Bounds on the torsion barrier of H₂BCH₂⁻

H₂BCH₂⁻ has the twofold axis z pointing from B to C, and its two ends twisted by τ from the planar (yz) form. The geometries, and the symmetries whose lowest states are wanted, are (each labelled in its own group):
τ | B–H | B–C | C–H′ | ∠HBC | ∠H′CB | state | configuration
0° | 1.24 Å | 1.46 Å | 1.11 Å | 122° | 124° | ¹A₁ in C₂v | 1b₂² 5a₁² 2b₂² 1b₁²
45° | 1.25 Å | 1.47 Å | 1.11 Å | 124° | 124° | ¹A in C₂ | 1b² 5a² 2b² 3b²
90° | 1.29 Å | 1.50 Å | 1.10 Å | 128° | 123° | ¹A₁ in C₂v | 1b₁² 5a₁² 1b₂² 2b₂²

At each geometry Ĥ is the Coulomb Hamiltonian of 8 electrons (8 more are frozen) in 9 orbitals: the highest occupied orbitals of restricted Hartree–Fock in aug-cc-pVDZ, and the virtual combinations that complete the STO-3G space by largest overlap, less the highest. Its rounded integrals define a finite-basis problem, not the continuum one. Bound the energy differences, in mEh, from k Lanczos steps on each Hartree–Fock (HF) determinant. Bounds are rounded outwards. Widths are taken from the printed bounds; other table entries, intermediate steps and diagnostics use unrounded values.

As exceptions, Ritz differences, bounds on differences and percentages based on them come from bounds that are already rounded. The percentage after “at least” is rounded down.

Count each spectrum from its own HF energy (−64.841 Eh at 0°), so that the first Lanczos element is a₁ = 0. Later diagonal elements are a_k, and off-diagonal ones b_k. β is the second level rounded down, proved by an untimed Cholesky factorization of the whole matrix with its lowest state lifted. Percentages are the largest uncertified weights of excitations.
τ | HF energy | states | second level | β | largest part of b₁² | b₁ | a₂ | b₂
0° | 0 | 1408 | 91% 1b₁ → 2b₁ | 366 | 15% 1b₁² → 2b₁² | 247.36 | 1556.96 | 497.08
45° | 29.70564 | 2688 | 88% 3b → 4b | 247 | 7.2% 3b² → 4b² | 242.11 | 1556.27 | 483.56
90° | 84.01869 | 1386 | 92% 1b₁ → 2b₁ | 412 | 23% 1b₁² → 3b₁² | 219.38 | 1639.52 | 389.58

The lowest Ritz value U is an upper bound, and Temple's U − σ²/(β − U) a lower one. Lehmann's, the best from the same moments, is the lowest level after adding the diagonal element that makes β an eigenvalue. Take k = 2. At 0°, U = 1556.96/2 − √(1556.96²/4 + 247.36²) ≈ −38.35, with the residual σ = 497.08×38.35/√(247.36² + 38.35²) = 76.16, so Temple gives −38.35 − 76.16²/404.35 ≈ −52.7. Lehmann's extra element is 366 + 497.08²/(1556.96 − 366 + 247.36²/366) = 547.9, which gives −51.2. At 90°, U = 1639.52/2 − √(1639.52²/4 + 219.38²) ≈ −28.85, with the residual σ = 389.58×28.85/√(219.38² + 28.85²) = 50.80, so Temple gives −28.85 − 50.80²/440.85 ≈ −35. Lehmann's extra element is 412 + 389.58²/(1639.52 − 412 + 219.38²/412) = 524.9, which gives −34.4.

To enclose the difference between 90° and 0° (uncertified, 96.58), start from that of the HF energies, add a bound on the first one's correlation energy, and subtract the opposite bound on the second's. The correlation energies shown use Lehmann's bound:
k | ms | correlation, 0° | correlation, 90° | Ritz difference (no bound) | Temple | Lehmann | width/difference
1 | 4 | [−167.2, 0] | [−116.9, 0] | 84.0 | [−32.9, 251.3] | [−32.9, 251.3] | 2.9
2 | 9 | [−51.2, −38.3] | [−34.4, −28.8] | 93.5 | [87.6, 108.0] | [87.9, 106.5] | 0.19
3 | 13 | [−44.7, −41.4] | [−30.92, −29.99] | 95.43 | [94.24, 100.23] | [94.49, 98.73] | 0.044
4 | 17 | [−43.38, −42.48] | [−30.45, −30.24] | 96.26 | [95.95, 97.80] | [96.04, 97.16] | 0.012
6 | 26 | [−42.93, −42.81] | [−30.336, −30.308] | 96.52 | [96.458, 96.751] | [96.492, 96.641] | 0.0015

Against the uncertified −42.887 and −30.324, the printed upper bounds at k = 4 are off by 0.407 and 0.084, which cancel to 0.323 in their difference. In the enclosure they add, along with Lehmann's 0.493 and 0.126, to 1.11 before its own rounding. The first row to prove that 90° lies above 0° is k = 2. Correlation within this space raises the difference by at least 14%.

τ | largest weights (uncertified) | correlation, k = 6 | above 0° | kJ/mol | CCSD(T), kJ/mol
0° | 97% RHF and 1.4% 1b₁² → 2b₁² | [−42.93, −42.81] | 0 | 0 | 0
45° | 97% RHF and 1.0% 3b² → 4b² | [−41.48, −41.21] | [31.03, 31.43] | [81.4, 82.6] | 72.4
90° | 98% RHF | [−30.336, −30.308] | [96.492, 96.641] | [253.33, 253.74] | 233.2

No other symmetry of the same spin in this space falls below these bounds. So in this model any path from 0° through the 90° geometry climbs at least 253.33 kJ/mol; other paths are not bounded. The last column, uncertified, correlates the valence electrons in all of aug-cc-pVDZ. It puts 90° 8.0% below the middle of its interval, an effect of the small space that the bounds do not cover.